Weighted clusters for the spin-1/2 ring-exchange model on the triangle-decorated square lattice, J = (1, 1), K = −0.2

Spins 1/2 sit on the infinite square lattice with an extra site joined to both ends of every bond. Its 2D cell has three sites (A, B1, B2), and A(1,0) is A shifted by (1,0) cells. Each cell's six bonds form two symmetry classes:
class 1, J₁ = 1: A–A(1,0), A–A(0,1) (original bonds, making a connected net)
class 2, J₂ = 1: A–B1, A–B1(0,1), A–B2, A–B2(1,0) (making a connected net)
H = Σ J Sᵢ·Sⱼ + K Σ R counts each bond once, with K = −0.2 and ħ = 1. Each cell has a term R on the ring A–A(0,1)–A(1,1)–A(1,0). It is the cyclic permutation of the four spins plus its inverse. Bound the ground-state energy per site, e.

Bounds are rounded outwards (lower ones down, upper ones up). Unless stated otherwise, gaps and percentages come from the printed numbers.

Let c₁, c₂ be the means of ⟨S·S⟩ over each class and r that of ⟨R⟩ over the rings. Then e = (2/3)c₁ + (4/3)c₂ − (1/15)r. One bond has S·S = −3/4, 1/4 at total spin 0, 1, with levels −0.75, 0.25. R lies between −2 and 2. Term by term, e ≥ −2 × 0.75 − (1/3) × 0.4 > −1.6334.

Any state bounds e from above. These repeat a unit along the given cell vectors, perhaps with commuting or disjoint gates on top, so that interval arithmetic can evaluate them on the infinite lattice.
optimized unit | repeated by | e ≤
three unentangled spins | (1,0) (0,1) | −0.3 + 10⁻⁶
one 15-site cluster | (2,−1) (1,2) | −0.4267
one 15-site cluster joined by three 4-site gates | (2,−1) (1,2) | −0.4562

For Anderson's cluster bound, spread one cell's total couplings, 2 for c₁, 4 for c₂ and −0.2 for r, over the matching terms in a cluster, to make an operator W. Averaged over its symmetry copies, ⟨W⟩ = 3e in the ground state, so e ≥ λ/3 for its lowest eigenvalue λ. The weights can be tuned, and other terms added with weights that cancel over equivalent places, since neither changes that average. These are five of 35 clusters tried with tuned weights, each the best trade-off of bound and simplicity in its size range, except IV, picked as a weaker contrast:
I, a triangle with five of its twelve neighbours: A, B1, A(0,−1), B2(0,−1), A(−1,−1), A(−1,0), B2, B2(1,−1)
II, a class-2 bond with six of its seven neighbours and two further sites: A, B1, A(0,−1), B1(0,1), B2, B2(1,0), A(1,0), A(−1,0), A(1,−1), A(−1,−1)
III, B1 with its two neighbours and ten further sites: B1, A, A(0,−1), B1(0,1), B1(0,−1), A(1,0), A(−1,0), A(1,−1), A(−1,−1), B2, B2(1,0), B2(0,−1), B2(1,−1)
IV, A with its eight neighbours and four further sites: A, B1, B2, B1(0,1), B2(1,0), A(1,0), A(−1,0), A(0,1), A(0,−1), A(1,1), A(1,−1), A(−1,1), A(−1,−1)
V, B1 with its two neighbours and twelve further sites: B1, A, A(0,−1), B1(0,1), B1(0,−1), A(0,1), A(0,−2), A(1,0), A(−1,0), A(1,−1), A(−1,−1), B2, B2(1,0), B2(0,−1), B2(1,−1)

The table has certified lower bounds on e, with the number of free weights in brackets. The gap is from a row's best bound to the best trial state's energy, relative to 0.4395, that state's depth below the infinite-temperature energy −1/60.
cluster | sites | bonds by class | equal weights | tuned weights | added pair terms | added four-site terms | gap | seconds
I | 8 | 4+7 | −0.6352 | −0.5643 (9) | −0.5530 (18) | −0.5437 (99) | 20% | 0.5
II | 10 | 7+7 | −0.6456 | −0.5064 (7) | −0.5009 (17) | −0.4791 (144) | 5.2% | 4
III | 13 | 7+12 | −0.5970 | −0.4869 (5) | −0.4824 (12) | not run | 6.0% | 1
IV | 13 | 12+8 | −0.6560 | −0.4937 (2) | −0.4864 (5) | −0.4731 (29) | 3.8% | 5
V | 15 | 9+14 | −0.5918 | −0.4786 (7) | −0.4740 (19) | not run | 4.1% | 16
On IV, tuned weights close 81% of the gap from −0.6560, added pair terms 3.7% and added four-site terms 6.7%.

Number the sites of V from 1 to 15. Each row's terms share its weight evenly.
for | terms | equal weight | mean in a ground state of that W | tuned weight
c₁ | 2–3 | 2/9 | 0.117 | 0.335
c₁ | 2–6, 3–7 | 4/9 | 0.078 | 0.373
c₁ | 2–8, 2–9, 3–10, 3–11 | 8/9 | 0.160 | 1.216
c₁ | 8–10, 9–11 | 4/9 | −0.018 | 0.076
c₂ | 1–2, 1–3 | 4/7 | −0.405 | 0.922
c₂ | 2–4, 3–5 | 4/7 | −0.092 | 0.85
c₂ | 2–12, 2–13, 3–14, 3–15 | 8/7 | −0.284 | 1.594
c₂ | 4–6, 5–7 | 4/7 | −0.734 | 0.215
c₂ | 8–13, 9–12, 10–15, 11–14 | 8/7 | −0.613 | 0.419
r | 3–2–8–10, 11–9–2–3 | −0.2 | 1.209 | −0.2
Equal weights let c₂ be −0.734 on 4–6 but −0.092 on the equivalent 2–4. Tuning gives these two terms the weights 0.11 and 0.43, and both means become −0.331 in a mixture of the tuned W's lowest states. For total Sᶻ = 3/2, 5/2, 7/2, 9/2, 11/2, W's lowest levels are −1.4361, −1.4361, −1.4361, −1.4301, −1.4211, and no other sector goes below the least of them. With these rounded weights, interval Cholesky factorization proves W ≥ −1.4362, so e ≥ −0.4788. The table's −0.4786 comes from a separate certificate, with the weights tuned to seven decimals.

That optimum still tells apart operators that the lattice makes equivalent. Added terms equalize the sets (a), (b) and (c) in turn, each the best of up to four tried, using six of the twelve further free weights.
set | added terms | mean just before its turn | weight
(a) | S·S on 1–8, 1–9, 1–10, 1–11 | −0.143 | −0.214
(a) | S·S on 2–14, 2–15, 3–12, 3–13 | −0.090 | 0.192
(a) | S·S on 4–8, 4–9, 5–10, 5–11 | −0.117 | −0.094
(a) | S·S on 6–12, 6–13, 7–14, 7–15 | −0.079 | 0.102
(a) | S·S on 8–15, 9–14, 10–13, 11–12 | −0.165 | 0.014
(b) | S·S on 2–10, 2–11, 3–8, 3–9 | 0.117 | 0.03
(b) | S·S on 6–8, 6–9, 7–10, 7–11 | −0.043 | −0.03
(c) | S·S on 1–4, 1–5 | 0.184 | −0.127
(c) | S·S on 12–13, 14–15 | 0.214 | 0.127
The ten earlier weights are now 0.519, 0.535, 0.826, 0.12, 0.92, 0.866, 1.592, 0.254, 0.368, −0.2. With this rounding, W ≥ −1.4265, so e ≥ −0.4755, a gain of 0.0033. With unrounded weights, the three steps bring 60%, 18% and 22% of the gain. The table's −0.4740 comes from a separate certificate, with all 19 free weights tuned to seven decimals.

The best lower bound is the table's entry for IV with added four-site terms, whose certificate isn't printed. So −0.4731 ≤ e ≤ −0.4562, which is 0.1562 to 0.1731 below the unentangled state's −0.3. Diagonalizing 18 sites with periods (2,−2) (1,2) gives an uncertified −0.4603.
uncertified mean | optimum of cluster IV | best trial state | difference × coefficient in e
c₁ | 0.1372 | 0.1305 | −0.0045
c₂ | −0.3576 | −0.3533 | 0.0057
r | 1.3162 | 1.0823 | 0.0156
The last column adds up to 0.0168, which differs from cluster IV's gap of 0.0169 owing to rounding.

Retuning cluster III, without added terms, at other values of K gives these bounds, beside its uncertified means:
K | e ≥ | c₁ | c₂ | r
−0.8 | −0.8191 | 0.22 | −0.34 | 1.90
−0.6 | −0.6951 | 0.19 | −0.34 | 1.81
−0.4 | −0.5804 | 0.13 | −0.34 | 1.60
0 | −0.4322 | −0.09 | −0.28 | −0.03
0.2 | −0.4906 | −0.14 | −0.24 | −1.11
0.6 | −0.6664 | −0.16 | −0.20 | −1.48
Used as a trial state at another K, the original ground state has energy e + ((1/3)r)(K + 0.2), which can't be below that row's bound. Since e ≤ −0.4562, K = 0 gives r ≥ (−0.4322 + 0.4562)/(1/15) ≥ 0.360 and K = −0.6 gives r ≤ (−0.6951 + 0.4562)/(−2/15) ≤ 1.792.